Weighted clusters for a compass–Heisenberg-type model on the checkerboard lattice, K = (1, 1), J = 0.1

Spins 1/2 with Pauli matrices σ = (X, Y, Z) sit on the infinite checkerboard lattice (a square lattice with both diagonals in every other square). Its 2D cell has two sites (A1, A2), and A2(−1,−1) is A2 shifted by (−1,−1) cells. Each cell's six bonds form two symmetry classes:
class 1, K₁ = 1: x-bonds A1–A2, A1–A2(−1,−1); y-bonds A1–A2(−1,0), A1–A2(0,−1) (making a connected net)
class 2, K₂ = 1: x-bond A1–A1(0,1); y-bond A2–A2(1,0) (making chains)
H = Σ K σᵞᵢσᵞⱼ + J Σ σᵢ·σⱼ counts each bond once, with J = 0.1. Here γ is the bond's own axis. Bound the ground-state energy per site, e.

Bounds are rounded outwards (lower ones down, upper ones up). Unless stated otherwise, gaps and percentages come from the printed numbers.

Let k₁, k₂ be the means of ⟨σᵞσᵞ⟩ over each class and c₁, c₂ those of ⟨σ·σ⟩ over each class. Then e = 2k₁ + k₂ + 0.2 c₁ + 0.1 c₂. A symmetry that permutes the bonds' axes permutes X, Y and Z with them, by a rotation that includes time reversal if the permutation is odd. One bond is diagonal in Bell states, with levels −1.3, −0.9, 1.1, 1.1. Term by term, e ≥ −3 × 1.3 = −3.9000.

Any state bounds e from above. These repeat a unit along the given cell vectors, perhaps with commuting or disjoint gates on top, so that interval arithmetic can evaluate them on the infinite lattice.
optimized unit | repeated by | e ≤
four unentangled spins | (1,1) (1,−1) | −1.7180
four spins with 12 commuting gates exp(−iθSᶻSᶻ), one a bond, in local axes | (1,1) (1,−1) | −1.7701
one 16-site cluster | (2,−2) (1,3) | −1.7568
one 16-site cluster joined by three 4-site gates | (2,−2) (1,3) | −1.7774

For Anderson's cluster bound, spread one cell's total couplings, 4 for k₁, 2 for k₂, 0.4 for c₁ and 0.2 for c₂, over the matching terms in a cluster, to make an operator W. Averaged over its symmetry copies, ⟨W⟩ = 2e in the ground state, so e ≥ λ/2 for its lowest eigenvalue λ. The weights can be tuned, and other terms added with weights that cancel over equivalent places, since neither changes that average. These are six of 50 clusters tried with tuned weights, each the best trade-off of bound and simplicity in its size range, except III, picked as a weaker contrast:
I, a triangle with two of its ten neighbours: A1, A2, A1(0,1), A2(−1,0), A2(1,0)
II, A1 with its six neighbours: A1, A2(−1,0), A2(0,−1), A2, A2(−1,−1), A1(0,1), A1(0,−1)
III, a class-1 square with four of its eight neighbours: A1, A2, A1(1,0), A2(0,−1), A1(0,−1), A2(−1,0), A1(1,1), A2(1,−1)
IV, A1 with its six neighbours and two further sites: A1, A2(−1,0), A2(0,−1), A2, A2(−1,−1), A1(0,1), A1(0,−1), A2(−2,0), A2(1,−1)
V, A1 with its six neighbours and four further sites: A1, A2(−1,0), A2(0,−1), A2, A2(−1,−1), A1(0,1), A1(0,−1), A1(1,0), A1(−1,0), A2(−2,0), A2(1,−1)
VI, a class-1 square with its eight neighbours: A1, A2, A1(1,0), A2(0,−1), A1(0,−1), A2(−1,0), A1(1,1), A2(1,−1), A1(0,1), A2(1,0), A1(1,−1), A2(−1,−1)

The table has certified lower bounds on e, with the number of free weights in brackets. The gap is from a row's best bound to the best trial state's energy, relative to that energy's magnitude, 1.7774.
cluster | sites | bonds by class | equal weights | tuned weights | added pair terms | added four-site terms | gap | seconds
I | 5 | 4+3 | −2.0363 | −1.9669 (10) | −1.9553 (20) | −1.9518 (32) | 9.8% | 0.1
II | 7 | 8+4 | −1.9443 | −1.8968 (8) | −1.8920 (16) | −1.8905 (28) | 6.4% | 0.4
III | 8 | 8+4 | −2.0870 | −2.0041 (2) | −1.9850 (4) | none free | 12% | 0.3
IV | 9 | 8+6 | −1.9719 | −1.8833 (10) | −1.8692 (32) | not run | 5.2% | 0.9
V | 11 | 14+6 | −2.1237 | −1.8644 (16) | −1.8470 (59) | not run | 3.9% | 13
VI | 12 | 16+8 | −1.8777 | −1.8553 (8) | −1.8411 (25) | not run | 3.6% | 3
On VI, tuned weights close 22% of the gap from −1.8777 and added pair terms 14%. The 7 sites of II beat the 8 of III by 0.0945.

Number the sites of VI from 1 to 12. Each row's terms share its weight evenly.
for | terms | equal weight | mean in a ground state of that W | tuned weight
k₁ | 1–2, 1–4, 2–3, 3–4 | 1 | −0.487 | 1.6
k₁ | 1–6, 2–7, 3–8, 4–5 | 1 | −0.498 | 1
k₁ | 1–12, 2–9, 3–10, 4–11 | 1 | −0.574 | 0.9
k₁ | 5–12, 6–9, 7–10, 8–11 | 1 | −0.594 | 0.5
k₂ | 1–5, 2–6, 3–7, 4–8 | 1 | −0.697 | 1
k₂ | 1–9, 2–10, 3–11, 4–12 | 1 | −0.677 | 1
c₁ | 1–2, 1–4, 2–3, 3–4 | 0.1 | 0.055 | 0
c₁ | 1–6, 2–7, 3–8, 4–5 | 0.1 | 0.155 | 0.1
c₁ | 1–12, 2–9, 3–10, 4–11 | 0.1 | 0.004 | 0.1
c₁ | 5–12, 6–9, 7–10, 8–11 | 0.1 | 0.292 | 0.2
c₂ | 1–5, 2–6, 3–7, 4–8 | 0.1 | −1.405 | 0.1
c₂ | 1–9, 2–10, 3–11, 4–12 | 0.1 | −1.400 | 0.1
Equal weights let k₁ be −0.594 on 5–12 but −0.487 on the equivalent 1–2. Tuning gives these two terms the weights 0.13 and 0.40, and both means become −0.524 in a mixture of the tuned W's lowest states. With these rounded weights, interval Cholesky factorization proves W ≥ −3.7115, so e ≥ −1.8558. The table's −1.8553 comes from a separate certificate, with the weights tuned to seven decimals.

That optimum still tells apart operators that the lattice makes equivalent. Added terms equalize the sets (a), (b) and (c) in turn, each the best of up to four tried, using three of the 17 further free weights.
set | added terms | mean just before its turn | weight
(a) | X₁X₃, Y₂Y₄ | −0.540 | 0.33
(a) | X₅X₁₁, X₇X₉, Y₈Y₁₀, Y₆Y₁₂ | −0.621 | −0.33
(b) | Z₁Z₈, Z₃Z₆, Z₂Z₅, Z₄Z₇ | 0.025 | −0.16
(b) | Z₉Z₁₀, Z₉Z₁₂, Z₁₀Z₁₁, Z₁₁Z₁₂ | 0.099 | 0.16
(c) | X₄X₉, X₂X₁₁, Y₁Y₁₀, Y₃Y₁₂ | −0.473 | 0.15
(c) | X₅X₆, X₇X₈, Y₅Y₈, Y₆Y₇ | −0.499 | −0.15
The twelve earlier weights are now 1.72, 1.06, 0.83, 0.39, 0.81, 1.19, 0.01, 0.09, 0.09, 0.21, 0.13, 0.07. With this rounding, W ≥ −3.6884, so e ≥ −1.8442, a gain of 0.0116. With unrounded weights, the three steps bring 62%, 29% and 9% of the gain. The table's −1.8411 comes from a separate certificate, with all 25 free weights tuned to seven decimals.

The best lower bound is the table's entry for VI with added pair terms, whose certificate isn't printed. So −1.8411 ≤ e ≤ −1.7774, which is 0.0594 to 0.1231 below the unentangled state's −1.7180. Diagonalizing 16 sites with periods (2,2) (2,−2) gives an uncertified −1.8152.
uncertified mean | optimum of cluster VI | best trial state | difference × coefficient in e
k₁ | −0.5181 | −0.4864 | 0.0634
k₂ | −0.6886 | −0.6984 | −0.0098
c₁ | 0.0780 | 0.0677 | −0.0021
c₂ | −1.3196 | −1.1984 | 0.0121
The last column adds up to 0.0636, which differs from cluster VI's gap of 0.0637 owing to rounding.

Retuning cluster V, without added terms, at other values of J gives these bounds, beside its uncertified means:
J | e ≥ | k₁ | k₂ | c₁ | c₂
−0.5 | −1.8621 | −0.25 | −0.27 | 0.79 | 0.62
−0.3 | −1.5779 | −0.49 | −0.50 | 0.36 | −0.42
−0.1 | −1.6641 | −0.56 | −0.62 | 0.17 | −1.12
0.3 | −2.1321 | −0.50 | −0.70 | 0.01 | −1.50
0.5 | −2.4480 | −0.46 | −0.69 | −0.06 | −1.55
0.9 | −3.1805 | −0.40 | −0.61 | −0.25 | −1.47
Used as a trial state at another J, the original ground state has energy e + (2c₁ + c₂)(J − 0.1), which can't be below that row's bound. Since e ≤ −1.7774, J = 0.5 gives 2c₁ + c₂ ≥ (−2.4480 + 1.7774)/0.4 ≥ −1.677 and J = −0.1 gives 2c₁ + c₂ ≤ (−1.6641 + 1.7774)/(−0.2) ≤ −0.566.